He₂³⁺ along a magnetic field of 4.7e7 T

Nuclei of charges 2 and 2 are fixed on the z axis at −0.2 and 0.2, at distances r₁ and r₂ from the electron. In atomic units the nonrelativistic electron has H = ½(p + A)² − 100 − 2/r₁ − 2/r₂, with A = 100(−y, x, 0), so B = 200, and the lowest Landau level is at 0. In the 3D continuum, enclose E, the second level with L_z = 0.

Bounds, including those on constants and percentages, are rounded outwards (lower ones down, upper ones up), as are the least and greatest depths. Gaps and percentages come from the printed numbers.

The Landau level n costs 200n. Let Vₙ(z) be the attraction's element between levels 0 and n. A unit charge at the origin has V₀ = 10·g, with ζ = 10·|z| and g = √π exp(ζ²) erfc ζ. That peaks at √(100π) ≤ 17.8, where (Vₙ/V₀)² = 1/4, 9/64 and 25/256 for n = 1, 2, 3, and falls as 1/|z| − 0.005/|z|³. On n ≥ 1, a computed matrix norm gives 1/r ≤ 1.61n√B, so the attraction uses at most 4·1.61/√200 ≤ 0.46 of those levels' cost. Completing the square on them puts E between the second levels of the 1D wells V₀ (of all the nuclei) and
  W = V₀ + Y/0.54,  Y = Σ Vₙχₙ over all n ≥ 1.
Freezing z gives χₙ = Vₙ/(200n), and Schur's test allows the smoothed χₙ = (200n + ½p_z²)⁻¹Vₙ. The table's Y is summed from unrounded Vₙ.
z | axial attraction | V₀ | V₁ | V₂ | frozen Y | smoothed Y
0 | 20.0 | 18.1 | 1.48 | 0.29 | 0.011 | 0.018
0.2 | ∞ | 40.3 | 17.9 | 13 | 2.8 | 1.4
0.225 | 84.7 | 31.9 | 10.5 | 6.5 | 0.73 | 0.59
0.25 | 44.4 | 26.2 | 6.47 | 3.3 | 0.25 | 0.26
0.3 | 24.0 | 19.1 | 2.81 | 1.0 | 0.042 | 0.060
0.4 | 13.3 | 12.3 | 0.784 | 0.15 | 0.0031 | 0.0049
0.7 | 6.22 | 6.13 | 0.0849 | 0.0039 | 3.6e-5 | 4.1e-5
2.2 | 1.83 | 1.83 | 0.00196 | 6.5e-6 | 1.9e-8 | 1.9e-8

The nodes of u″ = −q²u, q² = 2(depth + ε), count the levels below ε. Take ε = −14.4 with the frozen W's greatest depth in each step, and ε = −8 with V₀'s least. Start from u(0) = 0, by symmetry, and carry q and u′/u unrounded.
z | greatest | q | final u′/u | least | q | final u′/u
0 to 0.13 | 24.8 | 4.56 | 6.77 | 18.1 | 4.49 | 6.80
0.13 to 0.17 | 32.4 | 6.00 | 4.15 | 24.4 | 5.73 | 4.28
0.17 to 0.2 | 45.5 | 7.89 | 2.00 | 31.2 | 6.81 | 2.54
0.2 to 0.22 | 45.5 | 7.89 | 0.715 | 33.2 | 7.10 | 1.45
0.22 to 0.25 | 35.1 | 6.43 | −0.531 | 26.1 | 6.02 | 0.334
0.25 to 0.28 | 26.7 | 4.96 | −1.30 | 21.3 | 5.16 | −0.465
0.28 to 0.32 | 21.6 | 3.79 | −1.98 | 17.1 | 4.27 | −1.22
0.32 to 0.37 | 17.3 | 2.41 | −2.52 | 13.7 | 3.38 | −1.92
0.37 to 0.45 | 13.9 | 1.00i | −3.06 | 10.5 | 2.24 | −2.75
0.45 to 0.58 | 10.6 | 2.76i | −3.41 | 7.63 | 0.860i | −4.12
Beyond 0.58 the depths 7.66 and 0 add a node if u′/u < −3.67 and −4.00. With 0 and 1 nodes in z > 0, −14.4 ≤ E ≤ −8.

With fine steps, and χ₁ to χ_N smoothed and used in the trial f(z)(|0⟩ + Σχₙ|n⟩):
N | lower | upper | gap/binding | seconds
0 | −11.31 | −10.80 | 4.6% | 0.4
1 | −11.22 | −10.93 | 2.6% | 0.4
3 | −11.19 | −10.97 | 2.0% | 0.4
10 | −11.18 | −10.98 | 1.8% | 0.4
40 | −11.18 | −10.99 | 1.7% | 0.5
Relative gaps use the electron's binding energy at the best upper bound, 10.99, or about 300 eV. The adiabatic approximation, which keeps V₀ alone, has its level between −10.82 and −10.80. So the fine steps account for a gap of at most 0.19%, and that approximation misses between 1.5% and 3.5% of the binding.

The adiabatic state has ⟨V₀⟩ ≈ 18.9 and √⟨z²⟩ ≈ 0.392 (uncertified), and rms distance from the axis √(2/200) ≈ 0.100.

At spacing R the nuclei repel with 4/R:
R | E from | to | total from | to
0.1 | −6.8 | −6.6 | 33.2 | 33.4
0.2 | −8.0 | −7.8 | 12.0 | 12.2
0.3 | −9.7 | −9.4 | 3.6 | 4.0
0.4 | −11.2 | −10.9 | −1.2 | −0.9
0.6 | −13.1 | −12.8 | −6.5 | −6.1
0.8 | −13.7 | −13.4 | −8.7 | −8.4
1.6 | −13.5 | −13.2 | −11.0 | −10.7
These points don't bracket a minimum. A lone He⁺ with L_z = 0 has its lowest level between −12.2 and −12.0, below every total here.